Lower bounds from spin-reflection positivity for a star with 5 arms in the extended Hubbard model

The six sites have one orbital each, and the five bonds are 1–2, 1–3, 1–4, 1–5 and 1–6. The Hamiltonian is H = −t Σ hᵢⱼ + U Σ nᵢ↑nᵢ↓ + V Σ (nᵢ − 1)(nⱼ − 1), where hᵢⱼ = Σσ (c†ᵢσ cⱼσ + h.c.) hops along a bond. Here t = 1, U = 6 and V = 2 on the bonds, so energies are in units of t.

E(M) is the lowest energy of this finite lattice model with six electrons and Sᶻ = M, that is, with total spin at least M. We certify these energies and the spin gap.

Bounds are rounded outwards (lower ones down, upper ones up), unless marked ≈. Differences and percentages come from the printed numbers.

Sites 2, 3, 4, 5 and 6 form one sublattice, against one in the other, and we start from half the difference, M = 2. Exchange particles and holes for the down spins, with a sign on one sublattice. A state becomes a 6×6 matrix W, indexed by the occupations a of five up electrons and b of five down holes. H acts as L(W) = TW + WT + D∘W, where T is the spinless hopping, ∘ multiplies entries, and D(a, b) = ½Σᵢⱼ Vᵢⱼ(aᵢ − bᵢ)(aⱼ − bⱼ) with Vᵢᵢ = 6. Moving one electron from site 1 to 2 costs D = 6 − 2 = 4. The matrix V has no eigenvalue below 1.52, so the cross term −a·Vb is minus a Gram matrix.

Replacing a Hermitian W by |W| can't raise that term and changes no other, so some lowest state has W₀ ⪰ 0 (Lieb). If W ≻ 0 and L(W) ⪰ eW, then E(2) tr(W₀W) = tr(W₀L(W)) ≥ e tr(W₀W). This matrix form of Barta's bound needs only 6×6 factorizations for 36 amplitudes. The one-electron levels are ±2.236 and 0 (four times). W = 1 has L(W) = 2T, so the lowest five give e ≈ 2×(−2.236) = −4.472. The best determinant found gives −2.10571 and a converged Lanczos vector −2.26527. Errors below are measured from the latter, as shares of the correlation energy between the two, 0.15956.

The matrix exp(−βT) is a projected spin-density-wave state, and multiplying its entries by exp(−gD), a Jastrow factor, keeps it positive. With tr W² = 1 and δ = 10⁻⁷ added to the diagonal, the largest e and the Rayleigh quotient bracket E(2) (a dash is below −100):

β | g = 0 | g = 0.05 | g = 0.1 | g = 0.2 | g = 0.3
0.3 | [−2.83, −1.42] | [−2.96, −1.27] | [−3.14, −1.1] | [−3.5, −0.8] | [−3.8, −0.5]
0.5 | [−7.7, −1.79] | [−3.07, −1.75] | [−2.70, −1.64] | [−3.08, −1.30] | [−3.5, −0.9]
0.7 | [−23, −1.83] | [−6.2, −1.96] | [−2.78, −1.95] | [−2.81, −1.69] | [−3.3, −1.30]
1.5 | [–, −1.42] | [−15, −1.83] | [−4.7, −2.10] | [−2.40, −2.203] | [−3.05, −1.87]
3 | [–, −1.27] | [−17, −1.72] | [−7.2, −2.04] | [−2.55, −2.231] | [−3.02, −1.94]
10 | [–, −1.27] | [−18, −1.72] | [−7.3, −2.04] | [−2.59, −2.231] | [−3.02, −1.94]

The best lower bound here, at β = 1.5 and g = 0.2, errs by 84%, and the best upper bound, at β = 10 and g = 0.2, by 21%.

After 4 Lanczos steps, W's eigenvalues begin 0.971, 0.109, 0.109, 0.109 and 0.109. With δ = 10⁻⁷ it proves −2.26528 ≤ E(2) ≤ −2.26527, in <0.01 s. Other sectors go the same way.

M | size of W | free electrons | E(M) ≥ | E(M) ≤ | E(M) − E(M − 1)
0 | 20 | −4.472 | −2.2653 | −2.2652 | –
1 | 15 | −4.472 | −2.2653 | −2.2652 | [−0.0001, 0.0001]
2 | 6 | −4.472 | −2.2653 | −2.2652 | [−0.0001, 0.0001]
3 | 1 | 0.000 | 0.0000 | 0.0000 | [2.2652, 2.2653]

So E(2) belongs to a quintet, no state lies more than 0.0001 below it, and the lowest state of higher spin is 2.2652 to 2.2653 above it, against 4.472 for free electrons.